Temple's bound with a proved gap for an 11-site piece of the triangular lattice in the Hubbard model

The sites, with one orbital each, lie on a triangular grid:

   1           2
 3   4   5   6   7
   8   9  10
    11

The 18 nearest-neighbour bonds are 3–4–5–6–7, 8–9–10, 1–3, 1–4, 2–6, 2–7, 3–8, 4–8, 4–9, 5–9, 5–10, 6–10, 8–11 and 9–11. The Hamiltonian is H = −t Σ hᵢⱼ + U Σ nᵢ↑nᵢ↓, where hᵢⱼ = Σσ (c†ᵢσ cⱼσ + h.c.) hops along a bond. Here t = −1 and U = 4, so energies are in units of |t|.

With four electrons and total spin 0, this finite lattice model has 1,210 multiplets, with energies E₀ ≤ E₁ ≤ …. We bound E₀ from both sides, using only products of the Hamiltonian with vectors.

Bounds are rounded outwards: lower ones (including Temple's ρ) down, and upper ones (the mean energies) up. Differences and percentages come from the printed numbers.

Temple's inequality says that a state with mean energy m and variance σ² gives E₀ ≥ m − σ²/(ρ − m), provided that m < ρ ≤ E₁. It follows from ⟨(H − E₀)(H − ρ)⟩ ≥ 0. A Ritz value for E₁ is an upper bound, so it can't serve as ρ. But the repulsion is positive, so no level Eⱼ falls as U grows, and at U = 0 all are known. The one-electron levels are −2.038, −2, −1.552, −1 (twice), −0.569, −0.434, 0.968, 1.456, 2.435 and 3.733. Listing their occupations from the lowest up, the free singlets begin:

level | occupations | energy
E₀ | 22 | −8.076
E₁ | 211 | −7.628
E₂ | 121 | −7.590
E₃ | 202 | −7.180
E₄ | 112 | −7.142
E₅ | 022 | −7.104
E₆–E₇ | 2101, 21001 | −7.076
E₈–E₉ | 1201, 12001 | −7.038
E₁₀ | 210001 | −6.645

The free E₁ gives ρ = −7.629, but at U = 4 the best trial state has m = −7.0674829, which is above it. So start from E₁₀ ≥ −6.645 and raise U in steps, with the start and the steps planned from the numerical low spectrum up to the final U. Eⱼ ≥ x means that at most j levels lie below x, so finding i of them in a window under x leaves at most j − i below the window, there and at all larger U. Residuals verify each value to 10⁻⁴ (0.04 s in all, without the planning).

U | known | eigenvalues found below that | conclusion
0.65 | E₁₀ ≥ −6.645 | −6.6704, −6.7545, −6.7746, −6.8455, −6.8621, −6.8882, −6.92592 | E₃ ≥ −6.927
1.5 | E₃ ≥ −6.927 | −6.9420 | E₂ ≥ −6.943
2.3 | E₂ ≥ −6.943 | −6.9490 | E₁ ≥ −6.950

So ρ = −6.950 is valid at U = 4, whereas such a chain from E₅ or E₈ is estimated to end near −7.17. The trial states are Lanczos vectors grown from the free ground singlet, which has Σ⟨nᵢ↑nᵢ↓⟩ = 0.0133 + 2×0.0007 + 0.0016 + 0.1623 + 0.0567 + 0.0634 + 0.0451 + 0.1399 + 0.0411 + 0.0118 = 0.5366, and so m ≈ −8.076 + 4×0.5366. The tridiagonal matrix begins with −5.93, 0.87, 3.83, 4.58, 4.41 on its diagonal and 2.39, 4.07, 5.92, 5.74 beside it. Lehmann's bound is Temple's for the vector of the same Krylov space that makes it highest. Widths are shares of the 1.14 that m gains in all.

Lanczos steps | m ≥ E₀ | σ² | ρ − m | Temple | width | Lehmann | width
0 | −5.929 | 5.73 | −1.021 | no bound | – | no bound | –
1 | −6.688 | 1.51 | −0.262 | no bound | – | no bound | –
2 | −6.857 | 0.650 | −0.093 | no bound | – | no bound | –
3 | −6.940 | 0.346 | −0.010 | no bound | – | no bound | –
4 | −6.9876 | 0.209 | 0.0376 | −12.6 | 492% | −10.8 | 334%
6 | −7.041 | 0.100 | 0.091 | −8.14 | 96% | −7.53 | 43%
8 | −7.0595 | 0.0197 | 0.1095 | −7.24 | 16% | −7.152 | 8.1%
10 | −7.06418 | 0.00706 | 0.11418 | −7.127 | 5.5% | −7.091 | 2.4%
12 | −7.0660 | 0.003246 | 0.1160 | −7.094 | 2.5% | −7.0757 | 0.85%
15 | −7.06704 | 0.000920 | 0.11704 | −7.0750 | 0.70% | −7.0696 | 0.22%
20 | −7.067454 | 0.000102 | 0.117454 | −7.06833 | 0.077% | −7.06776 | 0.027%
25 | −7.0674829 | 0.0000031 | 0.1174829 | −7.067510 | 0.0024% | −7.067496 | 0.0011%

Taking E₀ ≈ −7.0674829, after eight steps the upper bound is off by 0.0080 and Temple's by 0.17. The inequality allows the admixed states to sit at ρ, 0.117 above E₀, while their typical excitation energy σ²/(m − E₀) is 0.0197/0.0080 ≈ 2.5. The numerical E₁ ≈ −6.723 in place of ρ would narrow Temple's last bracket by a factor of 2.93. Temple's last bound is −7.067510, and Lehmann's best gives −7.067496 ≤ E₀ ≤ −7.0674829. This singlet is nondegenerate, with the next at least 0.1174829 higher.